Onsager's lower bound for Fl³⁶⁺

The flerovium ion Fl³⁶⁺ has 78 electrons and a fixed nucleus, with H = Σᵢ(−½∇ᵢ² − 114/rᵢ) + W (continuum, nonrelativistic, atomic units), where W sums 1/rᵢⱼ over 3003 pairs. Bound its lowest energy E by replacing W with a one-electron potential.

Bounds are rounded outwards (lower ones down, upper ones up). Gaps and percentages come from the printed numbers.

The Hartree–Fock determinant [Xe] 4f¹⁴ 5d¹⁰ ¹S gives E ≤ −42112. Its repulsion, 12232, is a spherical Hartree energy of 12798 less X = 566 for exchange and self-interaction. Dropping W leaves hydrogenic shells with 2, 8, 18, 32 and 18 electrons, so E ≥ −114²(2/2 + 8/8 + 18/18 + 32/32 + 18/50) ≥ −56663.

Smear each electron into a unit cloud ∝ exp(−|x − xᵢ|²/s²). By Newton's theorem two clouds repel by at most 1/rᵢⱼ, and the 78 clouds minus any screening charge σ have positive Coulomb energy, a square that we drop. If σ is a sum of Gaussians with charges q and radii a,

W ≥ Σᵢu(rᵢ) − D,  u(r) = Σq erf(r/√(a² + s²))/r − 1/(√(2π)s),  D = ΣΣqq′/√(π(a² + a′²)).

The electrons are now independent, so E is at least the sum of the 78 lowest levels of −½∇² − 114/r + u, less D. One Gaussian, with q = 65, a = 0.15 and s = 0.04, makes u = 65 erf(r/√0.0241)/r − 1/(0.04√(2π)) and D = 65²/(0.15√(2π)) ≤ 11236.88. Sturm counts bound the levels from below, per electron: 1s² −6037.03, 2s² −1182.08, 2p⁶ −1176.52, 3s² −346.20, 3p⁶ −337.00, 3d¹⁰ −317.05, 4s² −142.58, 4p⁶ −136.13, 4d¹⁰ −122.16, 4f¹⁴ −97.66, 5s² −83.70, 5p⁶ −80.69, 5d¹⁰ −74.56, so E ≥ −32470.16 − 11236.88 ≥ −43708.

Mean radii run from 0.013 to 0.53, so let each electron take, at each r, the allowed s that makes u largest. Each row refits the parameters (the first four rows start from the later ones), and its gap is measured from −42112.

Gaussians in σ | total charge | allowed widths | E ≥ | gap | gap/X | seconds
1 | 65 | 0.04 | −43708 | 1596 | 2.82 | 1
4 | 78.1 | 0.033 | −43171 | 1059 | 1.87 | 1
4 | 78.2 | 0.02, 0.061 | −42835 | 723 | 1.28 | 1
5 | 78 | 0.015, 0.035, 0.084 | −42750 | 638 | 1.13 | 1
1 | 63.3 | all | −43430 | 1318 | 2.33 | 0.5
2 | 73.2 | all | −42740 | 628 | 1.11 | 0.6
3 | 76.7 | all | −42672 | 560 | 0.989 | 2
4 | 77.8 | all | −42660 | 548 | 0.968 | 3
5 | 78 | all | −42659 | 547 | 0.966 | 4

Of the first row's gap, more Gaussians alone remove 34%, free widths alone 17%, and both 66%.

With the single width 0.033, (q, a) = (4.6, 0.039), (13.4, 0.073), (32.5, 0.18), (27.6, 0.41) gives D ≤ 12176.55 and, per electron, the lower bounds 1s² −5949.17, 2s² −1130.25, 2p⁶ −1115.53, 3s² −339.14, 3p⁶ −327.24, 3d¹⁰ −300.51, 4s² −130.69, 4p⁶ −124.26, 4d¹⁰ −110.90, 4f¹⁴ −91.31, 5s² −67.13, 5p⁶ −64.11, 5d¹⁰ −58.16, so E ≥ −30993.64 − 12176.55 ≥ −43171.

The last row's (q, a) = (1.5, 0.012), (4.8, 0.032), (13.8, 0.077), (32.5, 0.19), (25.4, 0.42) gives D ≤ 12660.11 (the unrounded sum of self-energies near 74.8, 287, 987, 2218, 613 and cross terms near 238, 300, 289, 102, 896, 914, 327, 2469, 926, 2021). At a few radii, with one term for each Gaussian and the smeared electron's self-energy last, adding the terms as rounded:

r | best s | u(r) | screened charge 114 − ru
0.01 | 0.0094 | 97 + 158 + 200 + 193 + 68 − 42 = 674 | 107.3
0.02 | 0.012 | 68 + 142 + 196 + 192 + 68 − 33 = 633 | 101.3
0.05 | 0.021 | 29.9 + 89.8 + 172.3 + 187.6 + 67.8 − 19.0 = 528.4 | 87.6
0.1 | 0.033 | 15.0 + 47.9 + 125.4 + 174.4 + 66.8 − 12.1 = 417.4 | 72.3
0.2 | 0.056 | 7.5 + 24.0 + 68.8 + 137.6 + 62.9 − 7.1 = 293.7 | 55.3
0.5 | 0.15 | 3.00 + 9.60 + 27.60 + 64.77 + 45.07 − 2.66 = 147.38 | 40.3
1 | 0.36 | 1.50 + 4.80 + 13.80 + 32.48 + 25.13 − 1.11 = 76.60 | 37.4

Its lowest levels, beside those of the bare nucleus:

subshell | electrons | −114²/2n² | level ≥ | running sum
1s | 2 | −6498 | −5839.30 | −11678.60
2s | 2 | −1625 | −1099.34 | −13877.28
2p | 6 | −1625 | −1074.15 | −20322.18
3s | 2 | −722 | −331.37 | −20984.92
3p | 6 | −722 | −318.09 | −22893.46
3d | 10 | −722 | −292.69 | −25820.36
4s | 2 | −406 | −124.40 | −26069.16
4p | 6 | −406 | −117.72 | −26775.48
4d | 10 | −406 | −105.00 | −27825.48
4f | 14 | −406 | −87.17 | −29045.86
5s | 2 | −260 | −58.98 | −29163.82
5p | 6 | −260 | −55.82 | −29498.74
5d | 10 | −260 | −49.97 | −29998.44

So E ≥ −29998.44 − 12660.11 ≥ −42659, and the gap of 547 is 1.3% of the upper bound's size and 4.5% of the repulsion. Deleting each Gaussian in turn, without refitting, costs 65, 327, 1241, 2603 and 641.

Evaluating each step in the determinant splits the gap (uncertified):

source | first row | last row
smearing | 666 | 237
square: clouds about their mean | 416 | 305
square: that mean minus σ | 449 | 1
the rest: orbital relaxation, mesh and rounding | 65 | 4

The hole energy, u minus the potential of σ, stands in for exchange. Per electron:

orbital | ⟨r⟩ | s there | exchange | hole energy | ratio
1s | 0.013 | 0.010 | −40.4 | −62.1 | 1.5
2s | 0.055 | 0.022 | −17.2 | −29.9 | 1.7
2p | 0.046 | 0.020 | −17.2 | −33.1 | 1.9
3s | 0.13 | 0.040 | −9.13 | −16.5 | 1.8
3p | 0.13 | 0.040 | −9.01 | −17.4 | 1.9
3d | 0.11 | 0.035 | −8.90 | −18.4 | 2.1
4s | 0.27 | 0.073 | −5.07 | −9.28 | 1.8
4p | 0.27 | 0.073 | −4.92 | −9.50 | 1.9
4d | 0.26 | 0.071 | −4.68 | −9.70 | 2.1
4f | 0.24 | 0.066 | −4.29 | −9.87 | 2.3
5s | 0.51 | 0.15 | −2.52 | −4.87 | 1.9
5p | 0.52 | 0.15 | −2.36 | −4.86 | 2.1
5d | 0.53 | 0.16 | −1.99 | −4.74 | 2.4

Summed over the determinant's electrons, hole energies overshoot exchange by 43, 121, 160, 164 and 47 in shells n = 1, 2, 3, 4 and 5. The gap is 11 times the 5d orbital's binding energy, 48.6, far too coarse for ionization energies.